An image state above a polarizable sheet

A sheet with screening length r₀ = 25 gives v = 0.25/z − 0.25∫₀^∞ e^(−t) dt/(z + 12.5t). In atomic units H = −½ d²/dz² + V on the continuum z > 0, with a hard wall at 0 and V = −v. Enclose E, the second level.

Bounds are rounded outwards (lower ones down, upper ones up). Gaps and percentages come from the printed numbers.

Near 0, v ≈ 0.25/z − 0.02 ln(7.018/z), and far out v ≈ 3.125/z² − 78.125/z³. Since V ≥ −0.25/z, the Coulomb level with one node, n = 2, gives E ≥ −0.25²/(2·2²) = −1/128.

Some values, each from the unrounded v:
z | z·v | V
1 | 0.206 | −0.206
5 | 0.145 | −0.0290
10 | 0.112 | −0.0112
20 | 0.0790 | −0.00395
40 | 0.0511 | −0.00128
50 | 0.0437 | −8.73e-4
70 | 0.0339 | −4.84e-4
100 | 0.0254 | −2.54e-4
200 | 0.0140 | −6.98e-5

Temple's E ≥ ⟨H⟩ − variance/(ρ − ⟨H⟩) needs a floor ρ under all but two levels. Counting nodes in a staircase below V gives ρ = −0.000048.

Lehmann's and Ritz's bounds from z (1 + (α − 0.25)z)exp(−αz), with a geometric sequence of α chosen afresh in each row. The moments (uncertified) are Ritz's, and the variance is that of the mixture with the highest Temple bound. Gaps are relative to the binding at the best upper bound.
functions | first α | ratio | ⟨z⟩ | ⟨v⟩ | variance | lower | upper | gap/binding | seconds, given the α
2 | 0.015 | 3 | 188 | 1.41e-4 | 2.7e-8 | −0.00068 | −0.00005 | 1.1 | 0.02
3 | 0.02 | 3 | 60.9 | 0.00464 | 7.6e-8 | −0.00082 | −0.00043 | 0.66 | 0.02
4 | 0.06 | 2 | 45.8 | 0.00241 | 4.1e-8 | −0.000658 | −0.000581 | 0.13 | 0.02
6 | 0.06 | 2 | 45.8 | 0.00241 | 2.6e-8 | −0.000631 | −0.000581 | 0.085 | 0.03
9 | 0.05 | 1.5 | 49.1 | 0.00225 | 1.0e-9 | −0.0005918 | −0.0005899 | 0.0032 | 0.04
13 | 0.03 | 1.5 | 49.4 | 0.00224 | 5.9e-11 | −0.000590212 | −0.000590138 | 1.3e-4 | 0.05
18 | 0.01 | 1.5 | 49.4 | 0.00224 | 1.1e-11 | −0.000590156 | −0.000590138 | 3.1e-5 | 0.08

So −0.000590156 ≤ E ≤ −0.000590138. Half of the variance comes from z < 38 with two functions, and from z < 33 with 18. Relative to the binding energy, the earlier lower bound falls short of the best upper one by 1220% (Coulomb). The state is bound by about 16.1 meV, 2.6 nm above the wall on average.

Some low levels:
level | lower | upper
1 | −0.01095386 | −0.01095381
2 | −0.00059016 | −0.00059013
The first two levels' upper bounds give binding energies in the ratio 19, against 4 for 1/z. Two more cases were skipped as too weakly bound.